Borromean windows of AAAAB and its parts, in soft-core wells

Particles move in the three-dimensional continuum at zero total momentum, with H = Σkᵢpᵢ² + gΣxᵢⱼ v(rᵢⱼ), p = −i∇ and v(r) = 6 exp(−(r/0.4)²) − exp(−r²). Here k = ħ²/2m is 1 for A and 1/2 for B, and x is 0.67 for AA and 1 for AB. Like particles are bosons. For AAA, AAB, AAAA, AAAB and AAAAB, numbered as written, bound the critical g above which H has negative spectrum. Which can be bound while none of their parts is?

Bounds are rounded outwards (lower ones down, upper ones up), which can only narrow a proved window. The table's ratios come from the printed bounds, and are also rounded outwards.

Counting nodes at zero energy shows that p² + gv first binds at g₀ ∈ [4.928, 4.9281]. So a pair binds at g₀(kᵢ + kⱼ)/x, which is in [14.710, 14.711] for AA and [7.392, 7.393] for AB.
If the kinetic energy T is at least Σaᵢⱼpᵢⱼ², with each pᵢⱼ conjugate to rᵢⱼ, then H ≥ 0 for g ≤ g₀ min(a/x). The naive shares (kᵢ + kⱼ)/(number of bodies − 1) drop each pair's overall motion, and Hall and Post's (kᵢ + kⱼ)(mᵢ + mⱼ)/Σm do not. Better still, take a simplex with squared edges Dᵢⱼ, put (Dⱼₗ − Dᵢₗ)/2Dᵢⱼ of each spectator's pₗ into pᵢⱼ, match T whenever pᵢ = −pⱼ and the rest vanish, and tune D until a is nearly proportional to x. Shares and their equations are exact rationals, used unrounded, and decimals of a/x are rounded down. In the other direction, a trial state has negative energy above g = ⟨T⟩/⟨−Σxv⟩.

AAA. For AA, the naive a/x = 1.492 gives 7.352, and Hall and Post's 1.990 gives 9.806.

AAB. For AA and AB, the naive a/x = (1.492, 3/4) gives 3.696, and Hall and Post's (1.492, 9/8) gives 5.544. Edges D₁₂ = 41 and D₁₃ = 29 give p₁₂ = (p₁ − p₂)/2 and p₁₃ = (p₁ − p₃)/2 − (6/29)p₂. Matching needs
a₁₂ + 0.9994 a₁₃ ≈ 2
(1/4) a₁₂ + 1.0859 a₁₃ ≈ 1.5
so T ≈ 0.8046 p₁₂² + 1.196 (p₁₃² + p₂₃²). Now a/x ≥ (1.200, 1.196), and nothing binds up to 5.893.

AAAA. For AA, the naive a/x = 0.9950 gives 4.903, and Hall and Post's 1.492 gives 7.352.

AAAB. For AA and AB, the naive a/x = (0.9950, 1/2) gives 2.464, and Hall and Post's (1.194, 9/10) gives 4.435. Edges D₁₂ = 34 and D₁₄ = 24 give p₁₂ = (p₁ − p₂)/2 and p₁₄ = (p₁ − p₄)/2 − (5/24)(p₂ + p₃). Matching needs
(3/2) a₁₂ + (289/288) a₁₄ = 2
(1/2) a₁₂ + (337/288) a₁₄ = 3/2
so T = (481/722) (p₁₂² + p₁₃² + p₂₃²) + (360/361) (p₁₄² + p₂₄² + p₃₄²). Now a/x ≥ (0.9943, 0.9972), and nothing binds up to 4.899.

AAAAB. For AA and AB, the naive a/x = (0.7462, 3/8) gives 1.848, and Hall and Post's (0.9950, 3/4) gives 3.696. Edges D₁₂ = 17 and D₁₅ = 12 give p₁₂ = (p₁ − p₂)/2 and p₁₅ = (p₁ − p₅)/2 − (5/24)(p₂ + p₃ + p₄). Matching needs
2 a₁₂ + (289/288) a₁₅ = 2
(3/4) a₁₂ + (241/192) a₁₅ = 3/2
so T = (386/675) (p₁₂² + p₁₃² + p₁₄² + p₂₃² + p₂₄² + p₃₄²) + (64/75) (p₁₅² + p₂₅² + p₃₅² + p₄₅²). Now a/x ≥ (0.8535, 0.8533), and nothing binds up to 4.205.

Sums of correlated Gaussians (their number and time in brackets) give upper bounds. The last column is the critical g relative to the g at which one of the cluster's pairs first binds, so it is at most 1.
cluster | critical g ≥ | ≤, small basis | ≤, large basis | ratio
AAA | 9.806 | 12.024 (8, 0.2 s) | 11.937 (32, 2.5 s) | [0.666, 0.812]
AAB | 5.893 | 7.092 (8, 0.1 s) | 6.974 (32, 0.9 s) | [0.797, 0.944]
AAAA | 7.352 | 9.736 (6, 0.6 s) | 9.683 (28, 14 s) | [0.499, 0.659]
AAAB | 4.899 | 6.466 (6, 0.2 s) | 6.312 (28, 3.0 s) | [0.662, 0.854]
AAAAB | 4.205 | 5.768 (6, 1.4 s) | 5.678 (28, 32 s) | [0.568, 0.769]
AAA is bound with no bound part for 11.937 < g ≤ 14.710. AAB is bound with no bound part for 6.974 < g ≤ 7.392. AAAA is bound with no bound part for 9.683 < g ≤ 9.806. AAAB has negative spectrum before any pair does, but AAB is only excluded up to 5.893, so which of them binds first is undecided. AAAAB has negative spectrum before any pair does, but AAAB is only excluded up to 4.899, so which of them binds first is undecided.